Raising a lower bound a few operators at a time: 6 electrons in 7 orbitals of the molecule BC(=C)OF

The molecule C₂H₄BFO (SMILES BC(=C)OF, with its heavy atoms numbered from the left). Bond lengths in Å: B–C2 1.56; C2–C3 1.34. We keep 6 electrons in 7 atom-centred combinations of RHF/6-31G orbitals, and freeze the other 32. They are 1 = sp(C2→C3), 2 = sp(C3→C2), 3 = sp(B→C2), 4 = sp(C2→B), 5 = p(C2), 6 = p(C3), 7 = p(B).

Let a_p and b_p remove an up and a down electron from orbital p, and E_pq = a_p†a_q + b_p†b_q. Then H = Σ h_pq E_pq + ½ Σ (pq|rs) (E_pq E_rs − δ_qr E_ps) is defined by these rounded integrals, with h_pq = h_qp and (pq|rs) = (qp|rs) = (rs|pq). Any others are set to zero. That can drop small repulsion integrals, apart from their mean field, which we add to h. With that and the rounding, this H is only a model of the active space. Energies are in millihartree.
h11 = −3019, h22 = −2596, h33 = −1948, h44 = −2939, h55 = −2707, h66 = −2219, h77 = −1647, h12 = −638, h13 = −114, h14 = −76, h23 = −98, h24 = −30, h34 = −445, h56 = −127, h57 = −82, h67 = 8
(11|11) = 857, (11|22) = 551, (11|33) = 353, (11|44) = 651, (11|55) = 647, (11|66) = 403, (11|77) = 273, (22|22) = 825, (22|33) = 256, (22|44) = 391, (22|55) = 412, (22|66) = 608, (22|77) = 213, (33|33) = 613, (33|44) = 464, (33|55) = 362, (33|66) = 221, (33|77) = 483, (44|44) = 826, (44|55) = 629, (44|66) = 307, (44|77) = 339, (55|55) = 643, (55|66) = 333, (55|77) = 287, (66|66) = 594, (66|77) = 190, (77|77) = 492
(12|12) = 15, (13|13) = 9, (14|14) = 56, (15|15) = 83, (24|24) = 10, (25|25) = 4, (26|26) = 72, (34|34) = 14, (35|35) = 5, (37|37) = 57, (45|45) = 72, (56|56) = 6, (57|57) = 4
(11|12) = 20, (11|13) = 39, (11|14) = 7, (11|24) = 5, (11|34) = −16, (11|56) = −4, (11|57) = −16, (22|12) = 22, (22|13) = 25, (22|14) = 5, (22|23) = −7, (22|24) = −37, (22|34) = −4, (22|57) = −5, (22|67) = −4, (33|13) = −26, (33|14) = 11, (33|24) = 20, (33|34) = 28, (33|56) = −5, (44|12) = −11, (44|13) = 9, (44|14) = 10, (44|24) = 42, (44|34) = 11, (44|56) = −18, (55|13) = 22, (55|14) = 7, (55|24) = 19, (55|56) = −11, (55|57) = −9, (66|13) = 17, (66|14) = 7, (66|24) = −25, (66|56) = −7, (77|13) = −20, (77|14) = 10, (77|24) = 13, (77|34) = 8
(12|24) = −5, (12|56) = 6, (13|14) = −6, (13|34) = −5, (14|24) = −4, (14|34) = 5, (15|16) = 7, (15|17) = −7, (15|25) = 7, (15|26) = 24, (15|35) = 8, (15|37) = 9, (15|45) = 41, (15|46) = −5, (16|26) = 5, (17|37) = −5, (25|26) = 7, (25|45) = 6, (26|35) = 4, (26|37) = 4, (26|45) = 8, (26|46) = −6, (34|57) = 5, (35|37) = 9, (35|45) = 6, (37|45) = 19, (45|46) = −6, (45|47) = 4

E₀ is the lowest energy of this finite-basis H for 6 electrons with total spin 0. ⟨H⟩ is linear in the moments γ_pq = ⟨E_pq⟩ and Γ(pq|rs) = ⟨E_pq E_rs⟩ − δ_qr γ_ps, the spin-free one- and two-electron reduced density matrices (RDMs). As H is real, we can take the state to be real, with γ_pq = γ_qp and Γ(pq|rs) = Γ(rs|pq) = Γ(qp|sr). Minimizing ⟨H⟩ over all values of the moments that meet a chosen set of necessary conditions is a semidefinite program, and gives a lower bound (the variational 2-RDM method, or bootstrap).

Our operators are the excitations E_pq, the triplet excitations M_pq = √6 b_p†a_q, the singlet pairs S_pq = b_q a_p + b_p a_q, the triplet pairs T_pq = √6 a_q a_p, the hole pairs S† and T†, and c_p = √2 a_p and c†. The square roots only clear fractions. Averaging a state over all directions of its spin leaves γ and Γ unchanged, so we always do so, for trial states too. Then γ and Γ determine the averages of our operators' products. Normal ordering gives
⟨E_pq†E_rs⟩ = δ_pr γ_qs + Γ(qp|rs)
⟨S_pq†S_rs⟩ = Γ(pr|qs) + Γ(ps|qr)
⟨T_pq†T_rs⟩ = Γ(pr|qs) − Γ(ps|qr)

The N-representability conditions that we impose are:
- Sum rules, two for the number of electrons and one for the total spin: Σ γ_pp = 6, Σ_r Γ(pq|rr) = 5γ_pq and Σ_r Γ(pr|rq) = −γ_pq.
- Box bounds: 0 ≤ γ_pp ≤ 2, 0 ≤ Γ(pp|qq) ≤ 4, and any other γ is within ±1 and Γ within ±2.
- ⟨A†A⟩ ≥ 0 for each single operator A above.
- The square O†O has ⟨O†O⟩ ≥ 0 for every real combination O of the operators in a chosen basis, so that their moment matrix ⟨A†B⟩ is positive semidefinite. It has a block for each type of operator, and the constant 1 counts as type E. Complete blocks give the P (S, T), Q (S†, T†) and G (E, M) conditions.

This H is small enough to diagonalize, so we do that first. To make a trial state, we take the main kets of the exact lowest state, and optimize and round their amplitudes. This trial state, which we don't normalize, gives an upper bound. In its kets, pq creates the singlet pair a_p†b_q† + a_q†b_p†, and pp creates a_p†b_p†.
ψ = 50|12 44 56⟩ + 48|12 34 56⟩ + 44|22 44 56⟩ + 43|11 34 56⟩ + 42|11 44 56⟩ + 39|22 34 56⟩ + 37|11 44 66⟩ + 36|22 44 55⟩ + 34|12 44 66⟩ + 34|22 34 55⟩ + 33|11 34 66⟩ + 32|12 33 56⟩ + 32|12 34 55⟩ + 32|12 44 55⟩ + 31|11 33 56⟩ + 29|12 34 66⟩ + 25|11 34 55⟩ + 25|22 33 56⟩ + 25|22 44 66⟩ + 24|12 33 55⟩ + 24|22 33 55⟩ + 23|11 44 55⟩ + 22|11 33 66⟩ + 20|12 44 67⟩ + 20|22 34 66⟩ + 19|11 33 55⟩ + 19|11 44 67⟩ + 18|12 33 66⟩ + 17|22 44 67⟩ + 15|22 44 57⟩ + 14|11 34 67⟩ + 14|12 34 67⟩ + 14|12 44 57⟩ + 12|22 33 66⟩ + 11|11 44 57⟩ + 11|12 34 57⟩ + 11|22 34 57⟩ + 11|22 34 67⟩ + 9|11 34 57⟩ + 8|11 33 67⟩ + 8|12 33 67⟩ + 6|12 33 57⟩ + 6|22 33 57⟩ + 6|22 33 67⟩ + 5|11 33 57⟩ + 5|13 44 56⟩ + 5|23 44 56⟩ + 4|13 44 66⟩ − 4|14 33 56⟩ + 4|23 44 55⟩ − 4|24 33 55⟩ − 4|24 33 56⟩ + 3|12 44 77⟩ + 3|13 44 55⟩ − 3|14 33 55⟩ − 3|14 33 66⟩ + 3|15 26 34⟩ + 3|15 26 44⟩ + 3|22 44 77⟩ + 3|23 44 66⟩ − 3|24 33 66⟩ + 2|11 24 66⟩ + 2|11 36 45⟩ + 2|11 44 77⟩ + 2|12 34 77⟩ + 2|12 36 45⟩ + 2|13 44 57⟩ + 2|13 44 67⟩ − 2|14 22 56⟩ − 2|14 22 66⟩ − 2|14 33 67⟩ + 2|15 26 33⟩ + 2|22 34 77⟩ + 2|22 36 45⟩ + 2|23 44 57⟩ + 2|23 44 67⟩ − 2|24 33 67⟩ − |11 22 34⟩ + |11 34 77⟩ − |12 55 66⟩ − |13 22 56⟩ − |13 22 66⟩ + |14 23 56⟩ − |14 33 57⟩ − |24 33 57⟩
Its energy is U ≈ −11164.531, and its correlation energy, counted from the determinant of its most occupied natural orbitals, is 64. The orbitals hold 1.02, 0.97, 0.80, 1.21, 0.95, 0.94 and 0.11 electrons. By the gap we mean U minus the lower bound, and by a gain or loss a rise or fall of the lower bound. We also solve with complete blocks beforehand, and use that bound and E₀ to judge our progress and decide when to stop.

We start from 77 operators, and add 13 by a quick search that, after each solve, takes the candidate with the highest estimated gain per operator. That gives this basis:
Complete blocks: M, S†
Block E: 1, E11, E12, E21, E22, E31, E33, E34, E43, E44, E55, E66, E77
The bound is then −11225.5.

At each step we look for single operators or small groups that would rule out the current minimizer, and shortlist them, mainly by cheap estimates that use ψ. We try each candidate by solving again, and keep the one that raises the bound most per operator. Those that we show or work through are picked afterwards: the winner, and a sample that favours large gains and violations. Choices are made before rounding, and ties or very near ties are broken arbitrarily. Gains, losses and computed bounds follow from the rounded gaps, so a very small gain or loss shows as zero. Moments, matrix entries, weights and other diagnostics are each rounded from unrounded values, so they can disagree in the last digits, or show as zero when small. Numbers are computed in floating point unless they are called proved. Proved bounds are rounded outwards, and the windows between them come from the printed numbers, as do percentages. By the minimizer we mean the optimal moments, taken near their analytic centre if they aren't unique.

The dual solution is a certificate: it writes ⟨H⟩ as the bound plus nonnegative terms, such as weighted squares. A term's slack is its value in ψ, so the slacks add up to the gap and show where the bound, or ψ, falls short. In a tight certificate, an operator's square can therefore have a large weight only if the operator nearly annihilates ψ. A certificate's split into squares isn't unique, so squares that we quote in different places can come from different splits. If a square averages to −v at the minimizer, forcing it up to zero should raise the bound by about kv²/2, where k is its stiffness. A new operator often gains more than that, since it allows other squares too. One extra solve gives the stiffness of every square: 1/k = gᵀ(∇²Φ)⁻¹g, where g is the gradient of that average with respect to the independent moments, and Φ = −μ Σ log det is the interior-point solver's barrier, summed over the blocks and scalar inequalities, at the central path's point with μ = gap/200.

Step 1. The gap is 61.0. We try 19 candidates, and show 9.
Terms with most slack, taking at most one from each block: the square of E22 + 0.5 E12 − 0.49 E21 − 0.44 E44 + … with weight 265 has 8; the square of M56 + 0.97 M22 − 0.9 M65 + 0.7 M76 + … with weight 13 has 6; the square of S44† + 0.95 S11† + 0.84 S55† + 0.75 S14† + … with weight 22 has 3.4.
The off-diagonal moments that lower the minimizer's energy most, relative to ψ, are Γ(15|54) = −0.20 (0.03 in ψ; coefficient 82 in ⟨H⟩, counting every term with this moment), Γ(24|66) = 0.17 (−0.03 in ψ; coefficient −50 in ⟨H⟩), γ57 = 0.37 (0.32 in ψ; coefficient −164 in ⟨H⟩) and Γ(37|37) = −0.10 (0.00 in ψ; coefficient 57 in ⟨H⟩).
add | lowest eigenvector of the enlarged matrix | eigenvalue −v | eigenvector's square in ψ | k | kv²/2 | gain
E13 | 0.5 E22 − 0.5 E33 + 0.4 E66 + 0.2 E13 + … | −0.018 | 0.053 | 4500 | 0.7 | 2.6
E32 | 0.6 E32 − 0.5 E31 − 0.4 E66 − 0.2 E22 + … | −0.089 | 0.082 | 700 | 2.8 | 4.0
E41 | 0.7 E41 + 0.4 E31 − 0.3 E55 + 0.3 E66 + … | −0.13 | 0.10 | 550 | 4.6 | 7.8
E57 | 0.6 E57 − 0.5 E43 − 0.2 E33 + 0.2 E44 + … | −0.059 | 0.027 | 420 | 0.7 | 1.1
E65 | 0.7 E66 − 0.3 E65 + 0.3 E22 − 0.3 E33 + … | −0.030 | 0.031 | 2300 | 1.0 | 2.3
E67 | 0.6 E22 − 0.4 E77 − 0.4 E55 − 0.4 E67 + … | −0.017 | 0.020 | 1700 | 0.2 | 1.0
S33, S34, S77 | 0.8 S77 + 0.6 S33 − 0.3 S34 | −0.13 | 0.027 | 560 | 4.7 | 3.8
S35, S37 | S37 − 0.2 S35 | −0.035 | 0.0013 | 4600 | 2.8 | 2.7
T17, T37, T47 | 0.7 T37 − 0.5 T17 − 0.5 T47 | −0.15 | 0.030 | 160 | 1.8 | 1.7
We keep E41, which moves an electron from sp(C2→C3) to sp(C2→B). The operator E41 + 0.8 E31 puts an electron into the bonding combination of sp(C2→B) and sp(B→C2), φ4 + 0.8φ3 (where φ_p is orbital p), which already holds 1.99 electrons. So its square averages to only 0.013 in ψ, against 0.41 for E41 alone. The new certificate has E41 in the square of E11 − 0.86 E41 − 0.72 E12 − 0.55 E31 + …, with weight 54.

Step 2. The gap is 53.2. We try 17 candidates, and show 7.
The minimizer has Γ(37|73) = −0.114 (−0.04 in ψ; coefficient 57 in ⟨H⟩), Γ(33|57) = 0.329 (0.23 in ψ; coefficient 0 in ⟨H⟩), Γ(33|55) = 0.77, Γ(33|77) = 0.114, Γ(35|53) = −0.29 and Γ(35|73) = −0.193. For O = S37 − 0.3 S35,
⟨O†O⟩ = [Γ(33|77) + Γ(37|73)] + 0.09[Γ(33|55) + Γ(35|53)] − 0.6[Γ(33|57) + Γ(35|73)] = 0.000 + 0.043 − 0.082 = −0.039, against 0.0011 in ψ.
Adding S35 and S37 would give the enlarged matrix the lowest eigenvalue −0.035, whose eigenvector's square has stiffness 4100, which suggests a gain of 2.5. They gain 2.3.
Other candidates:
add | eigenvector | −v | in ψ | k | kv²/2 | gain
E14, E24 | 0.5 E24 + 0.5 E14 + 0.4 E33 − 0.3 E66 + … | −0.073 | 0.035 | 1200 | 3.2 | 6.9
E57 | 0.7 E57 − 0.4 E43 + 0.4 E41 − 0.2 E33 + … | −0.080 | 0.034 | 370 | 1.2 | 1.6
E65 | 0.6 E66 − 0.4 E44 − 0.4 E65 − 0.3 E33 + … | −0.042 | 0.035 | 2300 | 2.0 | 3.8
E75 | 0.5 E33 − 0.4 E55 − 0.4 E66 − 0.3 E75 + … | −0.045 | 0.020 | 1500 | 1.5 | 3.8
E76 | 0.6 E33 − 0.5 E66 − 0.4 E55 − 0.2 E76 + … | −0.036 | 0.017 | 2000 | 1.3 | 3.5
T34, T57 | 0.8 T34 − 0.6 T57 | −0.10 | 0.013 | 290 | 1.5 | 1.2
We keep E65, which moves an electron from p(C2) to p(C3). The operator E65 − E66 takes an electron from the antibonding combination of p(C2) and p(C3), φ5 − φ6, which holds only 0.07 electrons. So its square averages to only 0.21 in ψ, against 1.5 for E65 alone.

Step 3. The gap is 49.4. We try 17 candidates, and show 9.
(a) The minimizer has Γ(14|42) = −0.561 (−0.592 in ψ; coefficient −8 in ⟨H⟩) and Γ(24|66) = 0.09 (−0.03 in ψ; coefficient −50 in ⟨H⟩). For A = E41, B = E42 and C = E66,
⟨A†A⟩ = γ11 + Γ(14|41) = 0.373
⟨A†B⟩ = γ12 + Γ(14|42) = 0.402, ⟨B†B⟩ = γ22 + Γ(24|42) = 0.447
⟨A†C⟩ = Γ(14|66) = −0.118, ⟨B†C⟩ = Γ(24|66) = 0.093, ⟨C†C⟩ = γ66 + Γ(66|66) = 1.10
So O = A − 0.9B + 0.2C has ⟨O†O⟩ = −0.025, against 0.052 in ψ.
Adding E42 would give eigenvalue −0.063 and stiffness 1300, so we expect 2.6. It gains 4.1.
(b) The minimizer has Γ(55|55) = 0.24 (0.31 in ψ) and Γ(66|66) = 0.20 (0.27 in ψ). For A = E55, B = E66, C = E56 and D = E65,
⟨A†A⟩ = γ55 + Γ(55|55) = 1.160
⟨A†B⟩ = Γ(55|66) = 0.5962, ⟨B†B⟩ = γ66 + Γ(66|66) = 1.105
⟨A†C⟩ = γ56 + Γ(55|56) = 1.234, ⟨B†C⟩ = Γ(56|66) = 0.367, ⟨C†C⟩ = γ66 + Γ(56|65) = 1.497
⟨A†D⟩ = Γ(55|56) = 0.403, ⟨B†D⟩ = γ56 + Γ(56|66) = 1.198, ⟨C†D⟩ = Γ(56|56) = 0.243, ⟨D†D⟩ = γ55 + Γ(56|65) = 1.516
So O = A − 0.9B − 0.7C + 0.6D has ⟨O†O⟩ = −0.018, against 0.051 in ψ.
Adding E56 would give eigenvalue −0.072 and stiffness 1300, so we expect 3.4. It gains 5.5.
Gains from other candidates: E13, E14 and E56 → 13.1; E14, E42 and E56 → 10.6; E24 → 4.0; E75 → 2.9; S33, S34 and S77 → 3.8; S35 and S37 → 2.2; T34, T56 and T57 → 2.9.
We keep E56, which moves an electron from p(C3) to p(C2). The operator E56 − E55 takes an electron from the antibonding combination of p(C3) and p(C2), φ6 − φ5, which holds only 0.07 electrons. So its square averages to only 0.19 in ψ, against 1.5 for E56 alone. The new certificate has E56 in the square of E66 + 0.75 E22 − 0.64 E55 + 0.49 E56 − 0.78 + …, with weight 68, and its cross terms with E56 supply −94 of the coefficient −254 of γ56 in ⟨H⟩.

Step 4. The gap is 43.9. We try 15 candidates, and show 8.
Terms with most slack: the square of E11 + 0.62 E55 − 0.54 E33 − 1.24 + … with weight 183 has 6; the square of S11† + 0.96 S55† + 0.95 S44† + 0.66 S14† + … with weight 26 has 4.1; the square of M33 − 0.58 M34 + 0.5 M22 + 0.5 M12 + … with weight 56 has 3.9.
Off the diagonal, the energy is lowered most by γ57 = 0.38 (0.32 in ψ; coefficient −164 in ⟨H⟩), Γ(24|66) = 0.11 (−0.03 in ψ; coefficient −50 in ⟨H⟩), Γ(15|54) = −0.05 (0.03 in ψ; coefficient 82 in ⟨H⟩) and Γ(45|54) = −0.65 (−0.58 in ψ; coefficient 72 in ⟨H⟩).
The minimizer has Γ(13|77) = 0.10 (0.01 in ψ; coefficient −40 in ⟨H⟩) and Γ(13|41) = −0.467 (−0.494 in ψ; coefficient −12 in ⟨H⟩). For A = E13, B = E14 and C = E77,
⟨A†A⟩ = γ33 + Γ(13|31) = 0.431
⟨A†B⟩ = γ34 + Γ(13|41) = 0.462, ⟨B†B⟩ = γ44 + Γ(14|41) = 0.539
⟨A†C⟩ = Γ(13|77) = 0.102, ⟨B†C⟩ = Γ(14|77) = −0.020, ⟨C†C⟩ = γ77 + Γ(77|77) = 0.19
So O = A − 0.8B − 0.6C has ⟨O†O⟩ = −0.036, against 0.051 in ψ.
Adding E13 and E14 would give eigenvalue −0.076 and stiffness 760, so we expect 2.2. They gain 7.6, and separately they gain 2.9 and 2.9.
Other candidates:
add | eigenvector | −v | in ψ | k | kv²/2 | gain
E14 | 0.6 E55 − 0.5 E66 − 0.4 E56 − 0.2 E14 + … | −0.031 | 0.037 | 2500 | 1.2 | 2.9
E23 | 0.6 E55 − 0.5 E66 − 0.4 E56 + 0.2 E23 + … | −0.022 | 0.027 | 2600 | 0.6 | 2.2
E24 | 0.6 E66 + 0.3 E41 − 0.3 E33 − 0.2 E24 + … | −0.038 | 0.045 | 2800 | 2.0 | 5.0
E42 | 0.6 E41 − 0.5 E42 + 0.5 E66 − 0.2 E77 + … | −0.058 | 0.029 | 1200 | 2.0 | 3.7
S33, S34, S77 | 0.8 S77 + 0.6 S33 − 0.2 S34 | −0.093 | 0.030 | 650 | 2.8 | 3.0
T12, T56 | 0.7 T12 + 0.7 T56 | −0.068 | 0.0031 | 1000 | 2.3 | 2.7
T12, T56, T57 | 0.7 T56 + 0.5 T12 + 0.4 T57 | −0.089 | 0.0025 | 610 | 2.4 | 3.6
We keep E24, which moves an electron from sp(C2→B) to sp(C3→C2).

Step 5. The gap is 38.9. We try 14 candidates, and show 9.
Slack in each block or other part of the certificate, leaving out any that rounds to zero: box bounds 0.1, single operators 0.5, E 8.5, M 20.5, S† 9.3.
The minimizer has Γ(14|41) = −0.66 (−0.61 in ψ; coefficient 56 in ⟨H⟩) and Γ(24|77) = −0.08 (−0.01 in ψ; coefficient 26 in ⟨H⟩). For A = E41, B = E42, C = E31 and D = E77,
⟨A†A⟩ = γ11 + Γ(14|41) = 0.3631
⟨A†B⟩ = γ12 + Γ(14|42) = 0.3915, ⟨B†B⟩ = γ22 + Γ(24|42) = 0.447
⟨A†C⟩ = Γ(13|41) = −0.468, ⟨B†C⟩ = Γ(13|42) = −0.484, ⟨C†C⟩ = γ11 + Γ(13|31) = 0.671
⟨A†D⟩ = Γ(14|77) = −0.026, ⟨B†D⟩ = Γ(24|77) = −0.082, ⟨C†D⟩ = Γ(13|77) = 0.104, ⟨D†D⟩ = γ77 + Γ(77|77) = 0.188
So O = A − 0.6B + 0.3C − 0.3D has ⟨O†O⟩ = −0.0077, against 0.016 in ψ.
Adding E42 would give eigenvalue −0.029 and stiffness 1800, so we expect 0.8. It gains 1.7.
Other candidates:
add | eigenvector | −v | in ψ | k | kv²/2 | gain
E13 | 0.6 E44 − 0.5 E43 − 0.3 E33 + 0.3 E13 + … | −0.0060 | 0.0074 | 16000 | 0.3 | 0.7
E14 | 0.5 E14 + 0.5 E24 − 0.5 E55 + 0.3 E33 + … | −0.063 | 0.033 | 1100 | 2.2 | 3.7
E32 | 0.7 E32 + 0.6 E41 − 0.2 E31 + 0.2 E33 + … | −0.019 | 0.010 | 2800 | 0.5 | 0.7
E57 | 0.7 E57 − 0.5 E55 + 0.3 E44 − 0.3 E43 + … | −0.054 | 0.046 | 870 | 1.3 | 2.6
E67 | 0.6 E67 + 0.3 E77 − 0.3 E44 + 0.3 E55 + … | −0.023 | 0.016 | 1200 | 0.3 | 0.9
E76 | 0.5 E33 − 0.5 E55 − 0.4 E66 − 0.3 E76 + … | −0.037 | 0.021 | 1700 | 1.2 | 3.2
T12, T56 | 0.7 T12 + 0.7 T56 | −0.070 | 0.0031 | 1300 | 3.2 | 3.3
T12, T56, T57 | 0.7 T56 + 0.6 T12 + 0.4 T57 | −0.087 | 0.0025 | 680 | 2.6 | 4.1
We keep E14, which moves an electron from sp(C2→B) to sp(C2→C3). The operator E14 + E24 puts an electron into the bonding combination of sp(C2→C3) and sp(C3→C2), φ1 + φ2, which already holds 1.98 electrons. So its square averages to only 0.036 in ψ, against 0.60 for E14 alone.

Step 6. The gap is 35.2. We try 13 candidates, and show 6.
The minimizer has Γ(37|37) = −0.080 (0.00 in ψ; coefficient 57 in ⟨H⟩), Γ(33|33) = 0.23, Γ(33|34) = 0.35, Γ(33|44) = 0.56, Γ(34|43) = 0.55, Γ(37|47) = −0.06 and Γ(77|77) = 0. For O = S77 + 0.7 S33 − 0.3 S34,
⟨O†O⟩ = 2Γ(77|77) + 0.98Γ(33|33) + 0.09[Γ(33|44) + Γ(34|43)] + 2.8Γ(37|37) − 1.2Γ(37|47) − 0.84Γ(33|34) = 0.000 + 0.225 + 0.100 − 0.224 + 0.072 − 0.294 = −0.121, against 0.041 in ψ.
Adding S33, S34 and S77 would give eigenvalue −0.079 and stiffness 720, so we expect 2.2. They gain 2.3.
Other candidates:
add | eigenvector | −v | in ψ | k | kv²/2 | gain
E13 | 0.6 E14 − 0.5 E13 − 0.3 E55 + 0.3 E33 + … | −0.020 | 0.013 | 2900 | 0.6 | 1.1
E67 | 0.6 E67 − 0.4 E44 + 0.4 E55 + 0.3 E77 + … | −0.020 | 0.012 | 1200 | 0.2 | 0.6
E75 | 0.4 E77 + 0.4 E33 − 0.4 E55 − 0.3 E75 + … | −0.029 | 0.011 | 1500 | 0.6 | 2.1
E76 | 0.6 E33 − 0.4 E55 − 0.4 E66 − 0.2 E76 + … | −0.026 | 0.012 | 2400 | 0.8 | 2.5
T12, T56 | 0.7 T12 + 0.7 T56 | −0.064 | 0.0031 | 1200 | 2.5 | 2.2
We keep E76, which moves an electron from p(C3) to p(B).

Step 7. The gap is 32.7. We try 12 candidates, and show 7.
Terms with most slack: the square of S55† + 0.9 S11† + 0.85 S44† + 0.74 S12† + … with weight 24 has 4.0; the square of E11 + 0.86 E55 + 0.8 E44 − 1.27 + … with weight 106 has 3.4; the square of M33 + 0.61 M43 + 0.57 M22 − 0.49 M21 + … with weight 50 has 2.7.
Off the diagonal, the energy is lowered most by γ57 = 0.36 (0.32 in ψ; coefficient −164 in ⟨H⟩), Γ(15|15) = −0.06 (0.00 in ψ; coefficient 83 in ⟨H⟩), Γ(45|54) = −0.64 (−0.58 in ψ; coefficient 72 in ⟨H⟩) and Γ(15|54) = −0.02 (0.03 in ψ; coefficient 82 in ⟨H⟩).
add | eigenvector | −v | in ψ | k | kv²/2 | gain
E13 | 0.7 E14 − 0.5 E13 + 0.3 E33 − 0.3 E55 + … | −0.023 | 0.016 | 2600 | 0.7 | 1.1
E42 | 0.6 E41 − 0.5 E42 − 0.4 E55 + 0.2 E66 + … | −0.025 | 0.015 | 1800 | 0.6 | 1.4
E57 | 0.6 E57 − 0.6 E55 − 0.3 E43 + 0.2 E56 + … | −0.036 | 0.019 | 1400 | 0.9 | 1.6
E67 | 0.6 E67 + 0.5 E33 − 0.3 E11 + 0.3 E43 + … | −0.022 | 0.013 | 1100 | 0.3 | 0.8
E75 | 0.4 E55 − 0.4 E77 + 0.4 E75 − 0.3 E41 + … | −0.019 | 0.010 | 1600 | 0.3 | 0.8
T12, T34, T56 | 0.7 T56 + 0.6 T12 − 0.4 T34 | −0.073 | 0.0040 | 680 | 1.8 | 2.6
T12, T56 | 0.7 T12 + 0.7 T56 | −0.062 | 0.0031 | 1200 | 2.3 | 2.3
We keep E57, which moves an electron from p(B) to p(C2). The operator E57 − 0.3 E55 takes an electron from the combination of orbitals φ7 − 0.3φ5, which holds only 0.006 electrons. So its square averages to only 0.0082 in ψ, against 0.15 for E57 alone. The new certificate has E57 in the square of E22 − 0.81 E55 + 0.39 E57 − 1.3 + …, with weight 65, and its cross terms with E57 supply −107 of the coefficient −164 of γ57 in ⟨H⟩.

Step 8. The gap is 31.1. We try 12 candidates, and show 9.
(a) The minimizer has Γ(16|25) = 0.066 (0.00 in ψ; coefficient 0 in ⟨H⟩), Γ(11|22) = 0.57, Γ(12|21) = 0.57, Γ(15|26) = 0.006, Γ(55|66) = 0.59 and Γ(56|65) = 0.58. For O = T12 + T56,
⟨O†O⟩ = [Γ(11|22) − Γ(12|21)] + [Γ(55|66) − Γ(56|65)] + 2[Γ(15|26) − Γ(16|25)] = 0.000 + 0.010 − 0.120 = −0.110, against 0.006 in ψ.
Adding T12 and T56 would give eigenvalue −0.059 and stiffness 1200, so we expect 2.1. They gain 1.9.
(b) The minimizer has Γ(14|41) = −0.66 (−0.61 in ψ; coefficient 56 in ⟨H⟩) and Γ(14|42) = −0.577 (−0.592 in ψ; coefficient −8 in ⟨H⟩). For A = E41, B = E42, C = E31 and D = E65,
⟨A†A⟩ = γ11 + Γ(14|41) = 0.3672
⟨A†B⟩ = γ12 + Γ(14|42) = 0.3919, ⟨B†B⟩ = γ22 + Γ(24|42) = 0.4371
⟨A†C⟩ = Γ(13|41) = −0.4729, ⟨B†C⟩ = Γ(13|42) = −0.4851, ⟨C†C⟩ = γ11 + Γ(13|31) = 0.666
⟨A†D⟩ = Γ(14|65) = −0.104, ⟨B†D⟩ = Γ(24|65) = 0.015, ⟨C†D⟩ = Γ(13|65) = −0.001, ⟨D†D⟩ = γ55 + Γ(56|65) = 1.51
So O = A − 0.6B + 0.3C + 0.07D has ⟨O†O⟩ = −0.0034, against 0.0087 in ψ.
Adding E42 would give eigenvalue −0.024 and stiffness 1800, so we expect 0.5. It gains 1.3.
Gains from other candidates: E15 and E26 → 1.4; E23 → 1.2; E32 → 0.6; E42 and E75 → 2.5; E67 → 0.8; E75 → 1.3; T12, T34 and T56 → 2.1.
We keep E42, which moves an electron from sp(C3→C2) to sp(C2→B). To see why E42 and E41 go together, note that E42|12 34 56⟩ = E41|11 34 56⟩ and E42|14 23 56⟩ = E41|11 34 56⟩. In ψ, |12 34 56⟩, |14 23 56⟩ and |11 34 56⟩ have amplitudes 48, 1 and 43, so they cancel in E42 − 1.1 E41. Its square averages to 0.020 in ψ, against 0.38 for E42 alone. The new certificate has E42 in the square of E22 + 0.5 E41 − 0.31 E42 − 0.26 E55 − 0.84 + …, with weight 132, and its cross terms with E42 supply 22 of the coefficient 38 of Γ(24|55) in ⟨H⟩.

Step 9. The gap is 29.75. We try 12 candidates, and show 7.
(a) The minimizer has Γ(14|67) = −0.09 (−0.03 in ψ; coefficient 0 in ⟨H⟩) and Γ(14|41) = −0.65 (−0.61 in ψ; coefficient 56 in ⟨H⟩). For A = E41, B = E67, C = E42 and D = E65,
⟨A†A⟩ = γ11 + Γ(14|41) = 0.368
⟨A†B⟩ = Γ(14|67) = −0.089, ⟨B†B⟩ = γ77 + Γ(67|76) = 0.245
⟨A†C⟩ = γ12 + Γ(14|42) = 0.387, ⟨B†C⟩ = Γ(24|67) = −0.019, ⟨C†C⟩ = γ22 + Γ(24|42) = 0.435
⟨A†D⟩ = Γ(14|65) = −0.081, ⟨B†D⟩ = γ57 + Γ(56|67) = 0.580, ⟨C†D⟩ = Γ(24|65) = 0.012, ⟨D†D⟩ = γ55 + Γ(56|65) = 1.51
So O = A + B − 0.8C − 0.3D has ⟨O†O⟩ = −0.033, against 0.031 in ψ.
Adding E67 would give eigenvalue −0.037 and stiffness 750, so we expect 0.51. It gains 0.87.
(b) The minimizer has Γ(16|25) = 0.064 (0.00 in ψ; coefficient 0 in ⟨H⟩), Γ(11|22) = 0.57, Γ(12|21) = 0.57, Γ(15|26) = 0.011, Γ(55|66) = 0.59 and Γ(56|65) = 0.59. For O = T12 + T56,
⟨O†O⟩ = [Γ(11|22) − Γ(12|21)] + [Γ(55|66) − Γ(56|65)] + 2[Γ(15|26) − Γ(16|25)] = 0.000 + 0.000 − 0.106 = −0.106, against 0.006 in ψ.
Adding T12 and T56 would give eigenvalue −0.053 and stiffness 1300, so we expect 1.8. They gain 1.81.
(c) The minimizer has Γ(23|32) = −0.419 (−0.38 in ψ; coefficient 0 in ⟨H⟩), Γ(14|41) = −0.654 (−0.61 in ψ; coefficient 56 in ⟨H⟩), γ33 = 0.791, γ44 = 1.200 and Γ(14|32) = −0.466. For O = E23 + 0.8 E14,
⟨O†O⟩ = [γ33 + Γ(23|32)] + 0.64[γ44 + Γ(14|41)] + 1.6Γ(14|32) = 0.372 + 0.349 − 0.746 = −0.025, against 0.023 in ψ.
Adding E23 would give eigenvalue −0.033 and stiffness 1800, so we expect 1.0. It gains 1.67.
Gains from other candidates: E13 → 1.37; E75 → 1.20; T12, T24 and T56 → 2.08; T24 and T34 → 0.79.
We keep E23, which moves an electron from sp(B→C2) to sp(C3→C2). Note that E23|11 34 56⟩ = −E14|12 44 56⟩. These kets have amplitudes 43 and 50 in ψ, so they cancel in E23 + 0.86 E14. Its square averages to 0.024 in ψ, against 0.42 for E23 alone. The new certificate has E23 in the square of E22 − 0.75 E23 − 0.6 E14 − 1.82 + …, with weight 82.

Step 10. The gap is 28.08. We try 12 candidates, and show 6.
Slack by part: box bounds 0.1, single operators 0.4, E 5.7, M 14.0, S† 7.9.
add | eigenvector | −v | in ψ | k | kv²/2 | gain
E13 | 0.6 E13 − 0.4 E14 + 0.3 E23 − 0.2 E24 + … | −0.035 | 0.017 | 1100 | 0.67 | 1.67
E67 | 0.7 E67 + 0.3 E14 + 0.3 E33 − 0.3 E42 + … | −0.036 | 0.013 | 770 | 0.50 | 0.77
E75 | 0.5 E41 − 0.4 E55 − 0.4 E75 + 0.3 E33 + … | −0.020 | 0.0082 | 1600 | 0.32 | 1.01
S33, S77 | S77 + 0.2 S33 | −0.028 | 0.030 | 1500 | 0.59 | 1.15
T12, T56 | 0.7 T12 + 0.7 T56 | −0.050 | 0.0031 | 1300 | 1.6 | 1.86
T13, T34, T57 | 0.7 T34 − 0.7 T57 − 0.2 T13 | −0.056 | 0.0076 | 450 | 0.71 | 1.04
We keep E13, which moves an electron from sp(B→C2) to sp(C2→C3). Note that E13|12 34 56⟩ = E14|12 44 56⟩ and E13|14 23 56⟩ = E14|12 44 56⟩. In ψ, |12 34 56⟩, |14 23 56⟩ and |12 44 56⟩ have amplitudes 48, 1 and 50, so they cancel in E13 − 0.98 E14. Its square averages to 0.051 in ψ, against 0.39 for E13 alone. The new certificate has E13 in the square of E14 − 0.86 E11 − 0.85 E13 + 2.31 + …, with weight 38, and its cross terms with E13 supply −95 of the coefficient −228 of γ13 in ⟨H⟩.

Step 11. The gap is 26.41. We try 12 candidates, and show 6.
add | eigenvector | −v | in ψ | k | kv²/2 | gain
E67 | 0.6 E67 + 0.4 E33 − 0.3 E42 + 0.2 E14 + … | −0.022 | 0.0052 | 1000 | 0.24 | 0.48
E75 | 0.4 E55 − 0.4 E77 − 0.4 E41 + 0.4 E75 + … | −0.023 | 0.0087 | 1500 | 0.40 | 0.96
S33, S34, S77 | 0.8 S77 + 0.6 S33 − 0.3 S34 | −0.055 | 0.015 | 890 | 1.3 | 1.42
S33, S44, S77 | 0.8 S77 + 0.5 S33 − 0.2 S44 | −0.038 | 0.023 | 1000 | 0.72 | 1.26
S33, S77 | S77 + 0.2 S33 | −0.028 | 0.030 | 1500 | 0.59 | 1.14
T12, T56 | 0.7 T12 + 0.7 T56 | −0.046 | 0.0031 | 1300 | 1.4 | 1.56
We keep E75, which moves an electron from p(C2) to p(B). The new certificate has E75 in the square of E11 + 0.97 E55 + 0.27 E75 − 2.46 + …, with weight 58, and its cross terms with E75 supply −76 of the coefficient −164 of γ57 in ⟨H⟩.

Step 12. The gap is 25.45. We try 26 candidates, and show 7.
Gains from some candidates: E15 and E26 → 0.73; E67 → 0.43; S33, S34 and S77 → 1.38; S33, S56 and S77 → 1.06; T12 and T56 → 1.52; T14 and T34 → 0.39; T35 and T47 → 0.25.
A larger group can help where its members can't. So when progress is slow, we may also add many of a block's operators at once, and repeatedly drop those that the certificate needs least. Of the groups along the way that are small enough for one step (never over 14) and keep over 15% of the gain that the pruning starts with, we take the one that gains most per operator. Blocks that are hardly violated or lack fewer than four operators are left out. A dash means that the operators added gain too little to be worth pruning, or that pruning left no such group.
block | lowest eigenvalue if complete | missing operators | gain from all | group left by pruning | its gain | per operator
E | −0.11 | 26 | 12.10 | E15, E25, E26, E35, E37, E45, E51, E52, E53, E54 | 6.27 | 0.63
S | −0.12 | 28 | 8.39 | S11, S12, S14, S15, S16, S25, S26, S35, S37, S44, S55, S56, S66, S77 | 4.22 | 0.30
T | −0.072 | 21 | 5.71 | T12, T13, T24, T34, T56, T57 | 4.67 | 0.78
T† | −0.079 | 21 | 2.02 | T12†, T14†, T24†, T56†, T67† | 1.34 | 0.27
We keep T12, T13, T24, T34, T56 and T57.

Step 13. The gap is 20.78. We try 29 candidates, and show 4.
Slack by part: box bounds 0.1, single operators 0.1, E 4.1, M 10.5, S† 5.1, T 0.9.
Terms with most slack: the square of M45 + 0.89 M26 + 0.83 M16 + 0.75 M35 + … with weight 16 has 2.4; the square of S44† + 0.97 S34† + 0.89 S55† + 0.74 S11† + … with weight 22 has 2.4; the square of E22 + 0.73 E66 − 0.65 E44 − 0.61 E55 + … with weight 129 has 1.2.
Off the diagonal, the energy is lowered most by γ57 = 0.341 (0.318 in ψ; coefficient −164 in ⟨H⟩), Γ(15|51) = −0.53 (−0.49 in ψ; coefficient 83 in ⟨H⟩) and Γ(15|15) = −0.04 (0.00 in ψ; coefficient 83 in ⟨H⟩).
Gains from some candidates: E15, E26 and E37 → 0.37; E15, E26 and E46 → 0.47; E67 → 0.33; T14 → 0.16.
We again try pruning whole blocks.
block | lowest eigenvalue if complete | missing operators | gain from all | group left by pruning | its gain | per operator
E | −0.069 | 26 | 9.06 | E15, E16, E25, E26, E35, E37, E45, E46, E51, E52, E53, E54, E61, E62 | 5.44 | 0.39
S | −0.10 | 28 | 5.55 | S11, S12, S15, S16, S25, S26, S35, S37, S44, S45, S55, S56, S66, S77 | 2.63 | 0.19
T | −0.037 | 15 | 1.04 | T15, T16, T17, T25, T26, T27, T35, T47 | 0.58 | 0.073
T† | −0.056 | 21 | 0.37 | – | – | –
We keep E15, E16, E25, E26, E35, E37, E45, E46, E51, E52, E53, E54, E61 and E62.

With 31 operators added, the bound is −11179.87 and the gap is 15.34. We stop here to keep the program small.

Gains from completing one block: E → 3.62; S → 2.81; T → 0.72; T† → 0.03.
Completing every block, which gives all of P, Q and G, would leave a gap of 8.64. Adding the T1 and T2 conditions as well, ⟨O†O + OO†⟩ ≥ 0 for every cubic O, would leave 3.10.

To see which of the first 12 choices still matter, we take each out of the final basis in turn:
operators | gain when added | loss if removed now
E41 | 7.8 | 1.47
E65 | 3.8 | 6.04
E56 | 5.5 | 7.28
E24 | 5.0 | 1.12
E14 | 3.7 | 1.13
E76 | 2.5 | 0.52
E57 | 1.6 | 1.63
E42 | 1.3 | 1.26
E23 | 1.67 | 0.50
E13 | 1.67 | 0.83
E75 | 0.96 | 1.72
T12, T13, T24, T34, T56, T57 | 4.67 | 2.09

The sum-of-squares certificate for the conditions that we chose, rounded to rational numbers and verified in exact arithmetic, proves E₀ ≥ −11179.88. These are some of its main squares:
weight | operator | slack
463 | E22 + 0.53 E66 + 0.32 E11 − 1.9 + … | 0.8
383 | E11 − 0.45 E12 + 0.44 E55 − 1.74 + … | 0.5
133 | E44 − 0.76 E43 + 0.47 E34 − 0.63 + … | 0.5
108 | M33 + 0.55 M43 + 0.42 M44 + 0.37 M22 + … | 0.5
62 | M11 + 0.49 M21 − 0.39 M12 + 0.28 M55 + … | 0.5
53 | M22 + 0.64 M12 − 0.49 M21 + 0.18 M56 + … | 0.4

With the trial state, we have proved −11179.88 ≤ E₀ ≤ −11164.53, a window of 15.35, or 24% of ψ's correlation energy. Our earlier diagonalization gave E₀ ≈ −11167.48, so the lower bound is off by 12.40 and the upper by 2.95.